Rotating before bounding: the XXZ model on an open chain of four sites

Each site has a spin ½ with Pauli matrices X, Y, Z, and a string is a product of these. Enclose the lowest eigenvalue E₀ of
  (a) H = 3X₁X₂ + 3Y₁Y₂ + 2X₂X₃ + 2Y₂Y₃ + 3X₃X₄ + 3Y₃Y₄ + 2Z₁Z₂ − 3Z₂Z₃ + 2Z₃Z₄
  (b) H = 4X₁X₂ + 4Y₁Y₂ + 4X₂X₃ + 4Y₂Y₃ + 4X₃X₄ + 4Y₃Y₄ + Z₁Z₂ + Z₂Z₃ + Z₃Z₄

Bounds, including intermediate ones, are rounded outwards (lower ones down, upper ones up). Percentages come from the rounded numbers as printed.

(a) A sum Σ aP of mutually anticommuting strings squares to Σ a², so it is at least −√(Σ a²). Splitting the terms into such groups,
  3Y₁Y₂ + 2X₂X₃ ≥ −√(9 + 4) = −√13
  −3Z₂Z₃ + 3Y₃Y₄ ≥ −√(9 + 9) = −3√2
  2Y₂Y₃ + 3X₃X₄ ≥ −√(4 + 9) = −√13
  3X₁X₂ + 2Z₁Z₂ + 2Z₃Z₄ ≥ −7 (term by term)
and E₀ ≥ −7 − 3√2 − 2√13 ≥ −18.4538.

A unitary U = exp(iθG/2) keeps the spectrum but changes this bound, so G and θ can be chosen to improve it. A string P that anticommutes with G becomes U†PU = cP + i·sPG, where c = cos θ and s = sin θ. G = Y₁X₂Z₃ with c = 0.6, s = 0.8 sends
  3X₁X₂ → 1.8X₁X₂ − 2.4Z₁Z₃, 3Y₁Y₂ → 1.8Y₁Y₂ + 2.4Z₂Z₃, 2X₂X₃ → 1.2X₂X₃ + 1.6Y₁Y₃, 3X₃X₄ → 1.8X₃X₄ + 2.4Y₁X₂Y₃X₄, 3Y₃Y₄ → 1.8Y₃Y₄ − 2.4Y₁X₂X₃Y₄, −3Z₂Z₃ → −1.8Z₂Z₃ + 2.4Y₁Y₂
and gives H′ = 1.8X₁X₂ − 2.4Z₁Z₃ + 4.2Y₁Y₂ + 0.6Z₂Z₃ + 1.2X₂X₃ + 1.6Y₁Y₃ + 2Y₂Y₃ + 1.8X₃X₄ + 2.4Y₁X₂Y₃X₄ + 1.8Y₃Y₄ − 2.4Y₁X₂X₃Y₄ + 2Z₁Z₂ + 2Z₃Z₄.

Grouping again,
  1.8X₁X₂ − 2.4Z₁Z₃ + 2Y₂Y₃ ≥ −3.606
  2Z₁Z₂ ≥ −2
  4.2Y₁Y₂ + 1.2X₂X₃ + 2.4Y₁X₂Y₃X₄ ≥ −4.984
  0.6Z₂Z₃ + 1.8Y₃Y₄ ≥ −1.898
  1.6Y₁Y₃ + 1.8X₃X₄ − 2.4Y₁X₂X₃Y₄ ≥ −3.4
  2Z₃Z₄ ≥ −2
so E₀ ≥ −17.888.

For an upper bound, use the original H and start from the state with X₁X₂ = Y₁Y₂ = X₃X₄ = Y₃Y₄ = −1. Apply U in turn for
  G = Z₂Y₃X₄, c₁ = 24/25, s₁ = −7/25
  G = X₂Z₃Y₄, c₂ = 40/41, s₂ = 9/41
Only products of the fixed strings have nonzero means in the starting state, so ⟨X₁X₂⟩ = ⟨X₃X₄⟩ = −c₁ = −24/25, ⟨Y₁Y₂⟩ = ⟨Y₃Y₄⟩ = −c₁c₂ = −192/205, ⟨X₂X₃⟩ = −c₁s₂ = −216/1025, ⟨Y₂Y₃⟩ = 0, ⟨Z₁Z₂⟩ = ⟨Z₃Z₄⟩ = −c₂ = −40/41, ⟨Z₂Z₃⟩ = −s₁c₂ = 56/205. This gives ⟨H⟩ = 3·(−24/25) + 3·(−192/205) + 2·(−216/1025) + 3·(−24/25) + 3·(−192/205) + 2·(−40/41) − 3·(56/205) + 2·(−40/41) ≤ −16.5229.

Hence −17.888 ≤ E₀ ≤ −16.5229, a gap of 8.3% of the trial energy's depth below the spectrum's mean (at 0). Numerically (uncertified) E₀ ≈ −16.6301, so the lower bound has 92% of the slack.

(b) Grouping the terms,
  4Y₁Y₂ + 4X₂X₃ ≥ −√(16 + 16) = −4√2
  Z₂Z₃ + 4Y₃Y₄ ≥ −√(1 + 16) = −√17
  4Y₂Y₃ + 4X₃X₄ ≥ −√(16 + 16) = −4√2
  4X₁X₂ + Z₁Z₂ + Z₃Z₄ ≥ −6 (term by term)
and E₀ ≥ −6 − 8√2 − √17 ≥ −21.4369.

G = Y₁Z₂X₃ with c = 0.6, s = 0.8 sends
  4Y₁Y₂ → 2.4Y₁Y₂ − 3.2X₂X₃, 4X₂X₃ → 2.4X₂X₃ + 3.2Y₁Y₂, 4Y₃Y₄ → 2.4Y₃Y₄ + 3.2Y₁Z₂Z₃Y₄, Z₁Z₂ → 0.6Z₁Z₂ + 0.8X₁X₃, Z₂Z₃ → 0.6Z₂Z₃ − 0.8Y₁Y₃, Z₃Z₄ → 0.6Z₃Z₄ − 0.8Y₁Z₂Y₃Z₄
and gives H′ = 4X₁X₂ + 5.6Y₁Y₂ − 0.8X₂X₃ + 4Y₂Y₃ + 4X₃X₄ + 2.4Y₃Y₄ + 3.2Y₁Z₂Z₃Y₄ + 0.6Z₁Z₂ + 0.8X₁X₃ + 0.6Z₂Z₃ − 0.8Y₁Y₃ + 0.6Z₃Z₄ − 0.8Y₁Z₂Y₃Z₄.
G = X₁Z₂Y₃ with c = 0.6, s = −0.8 sends
  4X₁X₂ → 2.4X₁X₂ − 3.2Y₂Y₃, 4Y₂Y₃ → 2.4Y₂Y₃ + 3.2X₁X₂, 4X₃X₄ → 2.4X₃X₄ + 3.2X₁Z₂Z₃X₄, 0.6Z₁Z₂ → 0.36Z₁Z₂ + 0.48Y₁Y₃, 0.8X₁X₃ → 0.48X₁X₃ + 0.64Z₂Z₃, 0.6Z₂Z₃ → 0.36Z₂Z₃ − 0.48X₁X₃, −0.8Y₁Y₃ → −0.48Y₁Y₃ + 0.64Z₁Z₂, 0.6Z₃Z₄ → 0.36Z₃Z₄ − 0.48X₁Z₂X₃Z₄, −0.8Y₁Z₂Y₃Z₄ → −0.48Y₁Z₂Y₃Z₄ + 0.64Z₁Z₄
and gives H″ = 5.6X₁X₂ − 0.8Y₂Y₃ + 5.6Y₁Y₂ − 0.8X₂X₃ + 2.4X₃X₄ + 3.2X₁Z₂Z₃X₄ + 2.4Y₃Y₄ + 3.2Y₁Z₂Z₃Y₄ + Z₁Z₂ + Z₂Z₃ + 0.36Z₃Z₄ − 0.48X₁Z₂X₃Z₄ − 0.48Y₁Z₂Y₃Z₄ + 0.64Z₁Z₄.

Grouping again,
  5.6X₁X₂ + 3.2X₁Z₂Z₃X₄ ≥ −6.45
  Z₁Z₂ − 0.8X₂X₃ ≥ −1.281
  5.6Y₁Y₂ + 3.2Y₁Z₂Z₃Y₄ ≥ −6.45
  Z₂Z₃ + 2.4X₃X₄ − 0.48X₁Z₂X₃Z₄ ≥ −2.644
  −0.8Y₂Y₃ + 0.36Z₃Z₄ ≥ −0.878
  0.64Z₁Z₄ − 0.48Y₁Z₂Y₃Z₄ + 2.4Y₃Y₄ ≥ −2.53
so E₀ ≥ −20.233.

For an upper bound, use the original H and start from the state with X₁X₂ = Y₁Y₂ = X₃X₄ = Y₃Y₄ = −1. Apply U in turn for
  G = Y₁Z₂X₃, c₁ = 12/13, s₁ = 5/13
  G = Y₂Z₃X₄, c₂ = 12/13, s₂ = −5/13
Then ⟨X₁X₂⟩ = ⟨X₃X₄⟩ = −c₂ = −12/13, ⟨Y₁Y₂⟩ = ⟨Y₃Y₄⟩ = −c₁ = −12/13, ⟨X₂X₃⟩ = −s₁ = −5/13, ⟨Y₂Y₃⟩ = s₂ = −5/13, ⟨Z₁Z₂⟩ = ⟨Z₃Z₄⟩ = −c₁c₂ = −144/169, ⟨Z₂Z₃⟩ = s₁s₂ = −25/169. This gives ⟨H⟩ = 4·(−12/13) + 4·(−12/13) + 4·(−5/13) + 4·(−5/13) + 4·(−12/13) + 4·(−12/13) − 144/169 − 25/169 − 144/169 = −3329/169 ≤ −19.6982.

Hence −20.233 ≤ E₀ ≤ −19.6982, a gap of 2.7% of the trial energy's depth below the spectrum's mean (at 0). Numerically E₀ ≈ −19.7434, so the lower bound has 92% of the slack.